Bounds on ground-state correlations in the Hubbard model on the cross-linked ladder at n = 7/4

Spin-½ electrons move on an infinite one-dimensional lattice with sites A and B in each cell. Each cell's bonds, with the far end's cell offset in brackets, are of three types:
  α (legs): A–A(1), B–B(1), with t = 1
  β (rungs): A–B, with t = 0.7
  γ (diagonals): A–B(1), B–A(1), with t = −0.3
Each site has five bonds.

  H = −Σ_bonds t T_ij + Σ_sites U d_i,

with T_ij = Σ_σ (c†_iσ c_jσ + h.c.), n_i = n_i↑ + n_i↓ and d_i = n_i↑ n_i↓. Here U = 6. There are n = 7/4 electrons per site, or 7/2 per cell, and e is the ground-state energy per site. What can be proved about ⟨d(A0)⟩ and ⟨S(A0)·S(B1)⟩, with S_i the spin at i, and about other local means, in any ground state averaged over the translations and point symmetries of H? Sites are named by position, so B1 is site B of cell 1.

Bounds and proved ranges are rounded outwards (lower ends down, upper ends up), and a tiny safety margin can shift even round values. Percentages and ratios come from the printed numbers.

Averaging also over spin rotations changes none of the means bounded here. The state's expectation values (moments) have the given density, and obey four more kinds of constraint. Minimizing and maximizing a mean over all symmetric moments that do so is a semidefinite program, whose dual certifies the range.

Positivity: ⟨O†O⟩ ≥ 0 for every O on one bond, and for all linear combinations of the following. Operators are taken from windows: those of radius 0 to 2, counted in bonds, around the sites A0 B0 A1 B1 hold 4, 8 and 12 sites. The largest supplies c_i; b_i. That of radius 0 supplies S_i; {n_i, n_i²}; c_i c_i; c†_i c_j; c_i c_j; ñ_i c_j; S_i c_j; c†_i c_j c_j; S_i S_j; c†_i c_j c_k. Here a pair i, j is a bond; a triple i, j, k is any three connected sites; ñ_i = n_i − 1; b_iσ = (2n_i,−σ − 1)c_iσ. Adjoints and all spin components are included. Positivity is also imposed for all O on the sites A0 B0 A1 B1. These involve 530 moments and give e ≥ 3.7647.

Energy: a ground state lies below every trial state. Uncorrelated sites, filled at random so as to minimize just the on-site terms, have energy 4.5. A Hartree–Fock state in a quadrupled cell (local spins up to 0.05, hardly any net spin) gives e ≤ 3.8326. Matrix-product states of bond dimension 16, 40 and 100 give e ≤ 3.7936, 3.7906 and 3.7901. So the moments' energy is held below 3.7901.

Stationarity: ⟨[H, O]⟩ = 0 for every number-conserving O. A search among O of low degree gave 19 independent equations with no new moments, raising the bound to 3.7661. Of three simple examples, the two most violated without stationarity follow. We write P_ij = c†_i↑ c†_i↓ c_j↓ c_j↑ + h.c., X_ij = Σ_σ (c†_iσ c_jσ + h.c.) n_i,−σ, Y_ij = Σ_σ (c†_iσ c_jσ + h.c.)(n_i,−σ − n_j,−σ)², S_ij = ½ c†_i σ c_j + h.c. (σ being the Pauli matrices) and R_kij = c†_k↑ c†_k↓ (c_i↓ c_j↑ + c_j↓ c_i↑) + h.c.
O = Σ_σ n_i,−σ c†_iσ c_jσ − h.c., with i = B0, j = A0, gives after merging equivalent terms
  2.8⟨d(A0)⟩ − 0.7⟨n(A0) n(B0)⟩ + 2.8⟨S(A0)·S(B0)⟩ + 1.4⟨P(A0,B0)⟩ + 3⟨Y(A0,B0)⟩ − 0.6⟨X(A0,A1)⟩ + 2⟨X(A0,B1)⟩ − ⟨n(A0) T(B0,A1)⟩ + 0.3⟨n(B0) T(A0,A1)⟩ + 4⟨S(A0)·S(B0,A1)⟩ − 1.2⟨S(B0)·S(A0,A1)⟩ + 2⟨R(A0,B0,A1)⟩ − 0.6⟨R(B0,A0,A1)⟩ = 0.
From the best trial state's unrounded means these terms are about 2.11, −2.12, −0.07, 0.01, 0.20, −0.25, −0.80, 0.81, 0.24, −0.16, −0.05, 0.06 and 0.02, which cancel to two decimals. Without stationarity, the moments found at the lowest and highest ⟨d(A0)⟩ make it −0.13 and 0.25.
O = Σ_σ n_i,−σ c†_iσ c_jσ − h.c., with i = B2, j = A1, gives after merging equivalent terms
  −1.2⟨d(A1)⟩ + ⟨X(A1,B1)⟩ + 0.7⟨X(A1,A2)⟩ + 0.3⟨n(A1) n(B2)⟩ − 1.2⟨S(A1)·S(B2)⟩ − 0.6⟨P(A1,B2)⟩ + 3⟨Y(A1,B2)⟩ + ⟨X(A0,B2)⟩ − 0.3⟨X(B0,B2)⟩ − 0.35⟨n(A1) T(B1,B2)⟩ − 0.5⟨n(B2) T(A1,B1)⟩ + 1.4⟨S(A1)·S(B1,B2)⟩ + 2⟨S(B2)·S(A1,B1)⟩ + 0.7⟨R(A1,B1,B2)⟩ + ⟨R(B2,A1,B1)⟩ + 0.15⟨n(B2) T(A1,A3)⟩ − 0.6⟨S(B2)·S(A1,A3)⟩ − 0.3⟨R(B2,A1,A3)⟩ − 0.5⟨n(B2) T(A1,B3)⟩ + 2⟨S(B2)·S(A1,B3)⟩ + ⟨R(B2,A1,B3)⟩ = 0.
Without stationarity, the moments found at the lowest and highest ⟨d(A0)⟩ make it 0.14 and −0.23.

Stability: the state is a ground state of H − μN for some chemical potential μ, so ⟨O†[H − μN, O]⟩ ≥ 0. This is imposed for linear combinations of one-site operators from the window of radius 0. Since μ is unknown, they have to conserve N. For Hermitian O it is the sum rule ⟨[O, [H, O]]⟩ ≥ 0:
  O = d(A0) gives 0.7⟨X(A0,B0)⟩ + 2⟨X(A0,A1)⟩ − 0.6⟨X(A0,B1)⟩ ≥ 0;
  O = n(A0) gives 0.7⟨T(A0,B0)⟩ + 2⟨T(A0,A1)⟩ − 0.6⟨T(A0,B1)⟩ ≥ 0.

The table has the proved ranges as constraints are added, and then as some are weakened again.
constraints | ⟨d(A0)⟩ | ⟨S(A0)·S(B1)⟩ | seconds
single bonds and energy | 0.7499 to 0.7692 | −0.1727 to 0.0480 | 0.1
positivity and energy | 0.7499 to 0.7610 | −0.0495 to 0.0031 | 6
+ stationarity | 0.7505 to 0.7568 | −0.0387 to 0.0016 | 6
+ stability | 0.7505 to 0.7568 | −0.0387 to 0.0016 | 5
all four, with the mean-field ceiling 3.8326 | 0.7499 to 0.7608 | −0.0522 to 0.0121 | 4
no energy ceiling | 0.7499 to 0.8751 | −0.1835 to 0.0626 | 3
no energy ceiling and no stability | 0.7499 to 0.8751 | −0.1835 to 0.0626 | 3
For ⟨d(A0)⟩, stationarity narrows the range by 43%. With no ceiling it is 20 times as wide. For ⟨S(A0)·S(B1)⟩, stationarity narrows the range by 23%. With no ceiling it is 6.1 times as wide.

With all constraints, the proved ranges are these, beside uncertified values.
mean | bonds apart | proved range | best trial state | mean field
⟨d(A0)⟩ | 0 | 0.7505 to 0.7568 | 0.7543 | 0.7644
⟨T(A0,A1)⟩ | 1 | 0.414 to 0.462 | 0.437 | 0.445
⟨T(A0,B1)⟩ | 1 | −0.453 to −0.390 | −0.431 | −0.445
⟨T(A0,B0)⟩ | 1 | 0.428 to 0.499 | 0.484 | 0.500
⟨S(A0)·S(B1)⟩ | 1 | −0.0387 to 0.0016 | −0.0220 | −0.0182
⟨S(A0)·S(B0)⟩ | 1 | −0.039 to −0.002 | −0.024 | −0.022
⟨S(A0)·S(A1)⟩ | 1 | −0.034 to 0.003 | −0.018 | −0.018
⟨n(A0) n(A1)⟩ | 1 | 3.010 to 3.054 | 3.035 | 3.036
⟨n(A0) n(B1)⟩ | 1 | 3.013 to 3.062 | 3.041 | 3.036
⟨n(A0) n(B0)⟩ | 1 | 3.003 to 3.052 | 3.032 | 3.029
⟨P(A0,A1)⟩ | 1 | −0.003 to 0.013 | 0.007 | 0.023
⟨P(A0,B0)⟩ | 1 | −0.001 to 0.014 | 0.009 | 0.029

The sign of the spin correlation is antiferromagnetic for ⟨S(A0)·S(B0)⟩, and left open for ⟨S(A0)·S(B1)⟩ and ⟨S(A0)·S(A1)⟩. The ranges exclude the mean-field value of ⟨d(A0)⟩, ⟨T(A0,B0)⟩, ⟨P(A0,A1)⟩ and ⟨P(A0,B0)⟩. The energy itself is known to 3.4% of the 0.7099 gained over the uncorrelated sites: 3.7661 ≤ e ≤ 3.7901.